Can one electron bind six equal nuclei as a stretched octahedron? Bounding the critical charge with a few certificates

An electron moves around these fixed nuclei, whose positions in bohr are R times these (x, y, z):
  1: charge 1 at (0.71, 0, 0)
  2: charge 1 at (0, 0.71, 0)
  3: charge 1 at (−0.71, 0, 0)
  4: charge 1 at (0, −0.71, 0)
  5: charge 1 at (0, 0, 1.1)
  6: charge 1 at (0, 0, −1.1)
E(R) is the ground-state energy. In atomic units, without the constant repulsion between the nuclei, H = −∇²/2 + V, where V is the sum over the nuclei of −(charge)/(distance from the nucleus). Write Δ for ∇².

The nuclei repel with an energy C/R, where C, the sum of their inverse distances at R = 1, is just over 11.957. If every nucleus has charge Z ≤ 2 instead, and all distances are divided by Z, the total energy is Z²(E(R) + ZC/R). An atom and bare nuclei far apart have −Z²/2. So the shape is bound only if
  ZC < −R(E(R) + 1/2).
Variational calculations with many Gaussians find the right side largest near R = 2.3, where E ≈ −2.6767 makes it 5.006 (computed). So the condition can be met up to about Z = 0.419. The task is to prove, without a basis set, that the right side is at most K = 5.2 for every R up to 10.

A few values of R are enough. With lengths in units of R, R²H is the kinetic energy plus R times a fixed potential, so R²E(R) is a minimum of linear functions of R. It is therefore concave, and lies above its chords. It is 0 at R = 0. The claim is that it lies above the parabola −R²/2 − KR. If a proved bound E ≥ e puts it above by a margin
  m = R²(1/2 + e) + KR,
call √(2m) that point's radius. The chord between two points R₁ < R₂ stays above the parabola if R₂ − R₁ is at most the sum of their radii, since the tangent from each point touches the parabola one radius away. So it is enough to cover the range from 0 to 10 with intervals of these radii, the last of them centred at 10 or beyond.

The local energy of φ = exp(−S) is
  W = Hφ/φ = V + ΔS/2 − |∇S|²/2.
For any state ψ, integration by parts gives ⟨ψ|H − W|ψ⟩ = ∫|∇ψ − ψ∇φ/φ|²/2 ≥ 0, so E ≥ inf W (Barta's inequality). Here S must be finite inside the region. It may have cusps, but no kink across a surface, which would add a delta function to W. “Proved” means that W ≥ the bound was verified for all configurations by interval arithmetic on boxes, with 1/r as a coordinate far away, and with each pole bounded through its coefficient. Proved bounds on E, and their radii, are rounded down.

Terms that are alike share a coefficient, and are written as sums:
  Σ is over all the nuclei
  Σ_A is over nuclei 1, 2, 3 and 4
  Σ_B is over nuclei 5 and 6
  Σ_K is over the pairs (1, 2), (1, 4), (2, 3) and (3, 4), 1.0R apart
  Σ_L is over the pairs (1, 5), (1, 6), (2, 5), (2, 6), (3, 5), (3, 6), (4, 5) and (4, 6), 1.3R apart
  Σ_M is over the pairs (1, 3) and (2, 4), 1.4R apart
  Σ_T is over the triples (1, 2, 3), (1, 4, 3), (2, 1, 4) and (2, 3, 4)
Inside a sum, a, b and d are the electron's distances from the first, second and third nucleus. So |∇a| = 1 and Δa = 2/a, and c = ∇a·∇b is the cosine of the angle between the directions to the two nuclei. Also r² = x² + y² + z².

Each new term in S comes from a scan of simple ones, with constants sized from the charges and the variational calculation at that R. Every candidate in turn is added, with all the coefficients roughly optimized, and one is picked by how much of the gap to the computed E it closes, with a penalty for its length. The other candidates shown are sampled afterwards, favouring those that gain, but leaving out any that beat it or nearly tie.

Round 1. Try R = 0.7. There E ≈ −6.53 (computed), which would allow a radius of 1.2. With only the terms Σ_A(a) and Σ_B(a), S loses too much of the margin. Try about 30 candidates for another term, including these:
  term | best bound | radius
  ln(1.5 Σ_A(exp(−2a)) + Σ_B(exp(−2a))) | −6.67 | 1.1
  ln(Σ(1/(1 + a))) | −7.13 | 0.88
  ln(Σ(1/(1 + a)²)) | −6.98 | 0.96
  1/Σ(1/(1 + a)) | −6.81 | 1.0
Keep ln(1.5 Σ_A(exp(−2a)) + Σ_B(exp(−2a))).
With S = 0.22 Σ_A(a) + 0.3 Σ_B(a) − 0.8 ln(1.5 Σ_A(exp(−2a)) + Σ_B(exp(−2a))), E ≥ −6.71 is proved.
So m = 0.7²(1/2 − 6.71) + 5.2×0.7 ≈ 0.597, and the radius is at least 1.09, which reaches from 0 to 1.79. The intervals now reach R = 1.79.

Round 2. Step beyond the intervals by about the last radius, and try R = 2.7. There E ≈ −2.348 (computed), which would allow a radius of 1.1. The terms so far give at best −2.68 (computed), which loses too much of the margin. Try about 140 candidates for another term, including these:
  term | best bound | radius
  ln(Σ(1/(3 + a))) | −2.55 | none
  Σ_K(ab/(a + b)) | −2.66 | none
  ln(0.5 Σ_A(exp(−2a)) + Σ_B(exp(−2a))) | −2.68 | none
  ln(2 Σ_A(exp(−a)) + Σ_B(exp(−a))) | −2.41 | 0.48
Keep ln(2 Σ_A(exp(−a)) + Σ_B(exp(−a))). That is still too low, so try about 130 candidates for another term, including these:
  term | best bound | radius
  ln(0.7 Σ_A(exp(−2a)) + Σ_B(exp(−2a))) | −2.411 | 0.47
  √(5 + r²) | −2.385 | 0.77
  ln(Σ(exp(−a))) | −2.411 | 0.47
Keep √(5 + r²).
With S = −0.09 Σ_A(a) + 0.06 Σ_B(a) + 0.08 ln(1.5 Σ_A(exp(−2a)) + Σ_B(exp(−2a))) − 1.5 ln(2 Σ_A(exp(−a)) + Σ_B(exp(−a))) + 0.7√(5 + r²), E ≥ −2.389 is proved.
So m = 2.7²(1/2 − 2.389) + 5.2×2.7 ≈ 0.269, and the radius is at least 0.73, which reaches from 1.97 to 3.43. That leaves a hole between 1.79 and 1.97.

Round 3. Try R = 1.9, inside the hole. There E ≈ −3.123 (computed), which would allow a radius of 0.91. The terms so far give at best −3.189 (computed), which loses too much of the margin. Try about 110 candidates for another term, including these:
  term | best bound | radius
  Σ_K(ln(5 + (a − b)²)) | −3.136 | 0.85
  Σ_L(a/(3 + b)) | −3.188 | 0.59
  Σ_M(ab/(a + b)) | −3.145 | 0.81
Keep Σ_K(ln(5 + (a − b)²)).
With S = −0.2 Σ_A(a) − 0.05 Σ_B(a) + 0.05 ln(1.5 Σ_A(exp(−2a)) + Σ_B(exp(−2a))) − 2 ln(2 Σ_A(exp(−a)) + Σ_B(exp(−a))) + 1.3√(5 + r²) + 0.09 Σ_K(ln(5 + (a − b)²)), E ≥ −3.141 is proved.
So m = 1.9²(1/2 − 3.141) + 5.2×1.9 ≈ 0.346, and the radius is at least 0.83, which reaches from 1.07 to 2.73. The intervals now reach R = 3.43.

Round 4. Step beyond the intervals by about the last radius, and try R = 4.2. There E ≈ −1.634 (computed), which would allow a radius of 1.9. The terms so far give at best −1.703 (computed), which loses too much of the margin. Try about 120 candidates for another term, including these:
  term | best bound | radius
  Σ_K((a − b)⁴) | −1.673 | 1.5
  Σ_T(abd/(a + b + d)³) | −1.702 | 1.1
  Σ_M((a − b)⁴) | −1.667 | 1.6
Keep Σ_M((a − b)⁴).
With S = 0.12 Σ_A(a) + 0.11 Σ_B(a) + 0.01 ln(1.5 Σ_A(exp(−2a)) + Σ_B(exp(−2a))) − 0.94 ln(2 Σ_A(exp(−a)) + Σ_B(exp(−a))) − 0.2√(5 + r²) + 0.16 Σ_K(ln(5 + (a − b)²)) − 0.0002 Σ_M((a − b)⁴), E ≥ −1.669 is proved.
So m = 4.2²(1/2 − 1.669) + 5.2×4.2 ≈ 1.22, and the radius is at least 1.56, which reaches from 2.64 to 5.76. The intervals now reach R = 5.76.

Round 5. Step beyond the intervals by about the last radius, and try R = 7. There E ≈ −1.123 (computed), which would allow a radius of 3.4.
With S = 0.03 Σ_A(a) + 0.16 Σ_B(a) + 0.026 ln(1.5 Σ_A(exp(−2a)) + Σ_B(exp(−2a))) − 0.9 ln(2 Σ_A(exp(−a)) + Σ_B(exp(−a))) − 0.05√(5 + r²) + 0.08 Σ_K(ln(5 + (a − b)²)) − 0.00005 Σ_M((a − b)⁴), E ≥ −1.162 is proved.
So m = 7²(1/2 − 1.162) + 5.2×7 ≈ 3.96, and the radius is at least 2.81, which reaches from 4.19 to 9.81. The intervals now reach R = 9.81.

Round 6. The end of the range needs a certificate of its own, so try R = 10. There E ≈ −0.925 (computed), which would allow a radius of 4.4.
With S = 0.13 Σ_B(a) + 0.06 ln(1.5 Σ_A(exp(−2a)) + Σ_B(exp(−2a))) − ln(2 Σ_A(exp(−a)) + Σ_B(exp(−a))) + 0.01√(5 + r²) + 0.04 Σ_K(ln(5 + (a − b)²)) − 0.000013 Σ_M((a − b)⁴), E ≥ −0.96 is proved.
So m = 10²(1/2 − 0.96) + 5.2×10 ≈ 6.00, and the radius is at least 3.46, which reaches from 6.54 to 13.46. The intervals now reach R = 13.46.

These 6 certificates prove E(R) ≥ −1/2 − 5.2/R for all R ≤ 10. So at none of those sizes can one electron bind this shape if 0.435 ≤ Z ≤ 2, where the lower end is just over K/C. In particular, H₆⁵⁺ is not bound in this shape at any of these sizes.